Weighted clusters for the spin-1/2 Heisenberg model on the stacked square-octagon lattice, J = (1, 0.5, −0.6)

Spins 1/2 sit on the infinite stacked square-octagon lattice (identical layers directly above each other). Its 3D cell has four sites (A1 to A4), and A4(0,−1,0) is A4 shifted by (0,−1,0) cells. Each cell's ten bonds form three symmetry classes:
class 1, J₁ = 1: A1–A2, A1–A3, A2–A4, A3–A4 (in a layer, making squares)
class 2, J₂ = 0.5: A1–A4(0,−1,0), A2–A3(1,0,0) (in a layer, making dimers)
class 3, J₃ = −0.6: A1–A1(0,0,1), A2–A2(0,0,1), A3–A3(0,0,1), A4–A4(0,0,1) (between layers, making chains)
H = Σ J Sᵢ·Sⱼ counts each bond once, with ħ = 1. Bound the ground-state energy per site, e.

Bounds are rounded outwards (lower ones down, upper ones up). Gaps and percentages come from the printed numbers.

Let c₁, c₂, c₃ be the means of ⟨S·S⟩ over each class. Then e = c₁ + 0.25 c₂ − 0.6 c₃. Adding angular momenta shows −c₃ ≥ −1/4 on a bond, 2c₁ ≥ −1 on a two-arm star (A1, A2, A3) and 2c₁ + c₂ ≥ −5/4 on a three-arm star (A1, A2, A3, A4(0,−1,0)). Multiplying by 0.6, 0.25 and 0.25 and summing gives e ≥ −0.7125.

Any state bounds e from above. These repeat a unit along the given cell vectors, perhaps with commuting or disjoint gates on top, so that interval arithmetic can evaluate them on the infinite lattice.
optimized unit | repeated by | e ≤
eight unentangled spins | (1,1,0) (1,−1,0) (0,0,1) | −0.4625 + 10⁻⁶
eight spins with 20 commuting gates exp(−iθSᶻSᶻ), one a bond, in local axes | (1,1,0) (1,−1,0) (0,0,1) | −0.5546
one 16-site cluster | (1,1,0) (1,−1,0) (0,0,2) | −0.5631
one 16-site cluster joined by four 4-site gates | (1,1,0) (1,−1,0) (0,0,2) | −0.5691

For Anderson's cluster bound, spread one cell's total couplings, 4 for c₁, 1 for c₂ and −2.4 for c₃, over the matching terms in a cluster, to make an operator W. Averaged over its symmetry copies, ⟨W⟩ = 4e in the ground state, so e ≥ λ/4 for its lowest eigenvalue λ. The weights can be tuned, and other terms added with weights that cancel over equivalent places, since neither changes that average. These are six of 48 clusters tried with tuned weights, each the best trade-off of bound and simplicity in its size range, except V, picked as a weaker contrast:
I, a class-3 bond with four of its eight neighbours: A1, A1(0,0,1), A4(0,−1,0), A4(0,−1,1), A2, A3
II, a class-3 bond with six of its eight neighbours: A1, A1(0,0,1), A4(0,−1,0), A4(0,−1,1), A2, A3, A2(0,0,1), A3(0,0,1)
III, a class-3 bond with six of its eight neighbours and two further sites: A1, A1(0,0,1), A4(0,−1,0), A4(0,−1,1), A2, A3, A2(0,0,1), A3(0,0,1), A4, A4(0,0,1)
IV, a hexagon with six of its 14 neighbours: A1, A2, A4, A4(0,0,1), A3(0,0,1), A1(0,0,1), A3, A2(0,0,1), A1(0,1,0), A4(0,−1,0), A1(0,1,1), A4(0,−1,1)
V, a square with eight of its twelve neighbours: A1, A1(0,0,1), A4(0,−1,1), A4(0,−1,0), A2, A3, A2(0,−1,0), A2(0,0,1), A3(0,−1,0), A3(0,0,1), A2(0,−1,1), A3(0,−1,1)
VI, a class-1 square with its twelve neighbours: A1, A2, A4, A3, A1(0,1,0), A2(−1,0,0), A3(1,0,0), A4(0,−1,0), A1(0,0,1), A1(0,0,−1), A2(0,0,1), A2(0,0,−1), A3(0,0,1), A3(0,0,−1), A4(0,0,1), A4(0,0,−1)

The table has certified lower bounds on e, with the number of free weights in brackets. The gap is from a row's best bound to the best trial state's energy, relative to that energy's magnitude, 0.5691.
cluster | sites | bonds by class | equal weights | tuned weights | added pair terms | added four-site terms | gap | seconds
I | 6 | 2+2+2 | −0.7017 | −0.6821 (2) | −0.6746 (3) | none free | 19% | <0.1
II | 8 | 4+2+4 | −0.6474 | −0.6250 (2) | none free | none free | 9.8% | 0.2
III | 10 | 8+2+5 | −0.6391 | −0.6197 (4) | −0.6189 (7) | −0.6185 (47) | 8.7% | 0.5
IV | 12 | 8+4+6 | −0.6246 | −0.6129 (2) | −0.6103 (4) | −0.6101 (20) | 7.2% | 2
V | 12 | 8+2+6 | −0.6376 | −0.6239 (1) | none free | none free | 9.6% | 0.2
VI | 16 | 12+4+8 | −0.6366 | −0.6095 (1) | −0.6085 (2) | not run | 6.9% | 8
On VI, tuned weights close 40% of the gap from −0.6366 and added pair terms 1.5%. The 10 sites of III beat the 12 of V by 0.0054.

Number the sites of IV from 1 to 12. Each row's terms share its weight evenly.
for | terms | equal weight | mean in a ground state of that W | tuned weight
c₁ | 1–2, 1–7, 2–3, 3–7, 4–5, 4–8, 5–6, 6–8 | 4 | −0.438 | 4
c₂ | 1–10, 3–9, 4–11, 6–12 | 1 | −0.261 | 1
c₃ | 1–6, 3–4 | −0.8 | 0.179 | −2.3
c₃ | 2–8, 5–7 | −0.8 | 0.184 | −0.2
c₃ | 9–11, 10–12 | −0.8 | 0.243 | 0.1
Equal weights let c₃ be 0.179 on 1–6 but 0.243 on the equivalent 9–11. Tuning gives these two terms the weights −1.2 and 0.050, and both means become 0.205 in a mixture of the tuned W's lowest states. For total Sᶻ = 0, 1, 2, 3, 4, W's lowest levels are −2.4520, −2.4520, −2.4520, −1.9887, −1.3356, and no other sector goes below the least of them. With these rounded weights, interval Cholesky factorization proves W ≥ −2.4521, so e ≥ −0.6131. The table's −0.6129 comes from a separate certificate, with the weights tuned to seven decimals.

That optimum still tells apart operators that the lattice makes equivalent. Added terms equalize the set below, the best of up to four tried, using one of the two further free weights.
added terms | mean beforehand | weight
S·S on 1–3, 4–6 | 0.238 | −1.397
S·S on 2–7, 5–8 | 0.250 | 1.397
The five earlier weights are now 4, 1, −2.454, −0.062, 0.116. With this rounding, W ≥ −2.4419, so e ≥ −0.6105, a gain of 0.0026. The table's −0.6103 comes from a separate certificate, with all four free weights tuned to seven decimals.

The best lower bound is the table's entry for VI with added pair terms, whose certificate isn't printed. So −0.6085 ≤ e ≤ −0.5691, which is 0.1066 to 0.1460 below the unentangled state's −0.4625. Quantum Monte Carlo on 768 sites at temperature 1/40 gives an uncertified −0.5769 ± 0.0001, 80% of the way from the lower bound to the upper.
uncertified mean | optimum of cluster VI | best trial state | difference × coefficient in e
c₁ | −0.4154 | −0.4034 | 0.0120
c₂ | −0.3036 | −0.2320 | 0.0179
c₃ | 0.1953 | 0.1795 | 0.0095
The last column adds up to 0.0394, which is cluster VI's gap.

Retuning cluster IV, without added terms, at other values of J₂ gives these bounds, beside its uncertified means:
J₂ | e ≥ | c₁ | c₂ | c₃
−0.1 | −0.5784 | −0.46 | 0.05 | 0.20
0.1 | −0.5785 | −0.46 | −0.06 | 0.20
0.3 | −0.5905 | −0.44 | −0.18 | 0.20
0.7 | −0.6426 | −0.40 | −0.33 | 0.21
0.9 | −0.6781 | −0.38 | −0.38 | 0.20
1.3 | −0.7635 | −0.34 | −0.47 | 0.19
Used as a trial state at another J₂, the original ground state has energy e + (0.5 c₂)(J₂ − 0.5), which can't be below that row's bound. Since e ≤ −0.5691, J₂ = 1.3 gives c₂ ≥ (−0.7635 + 0.5691)/0.4 ≥ −0.486 and J₂ = −0.1 gives c₂ ≤ (−0.5784 + 0.5691)/(−0.3) ≤ 0.031.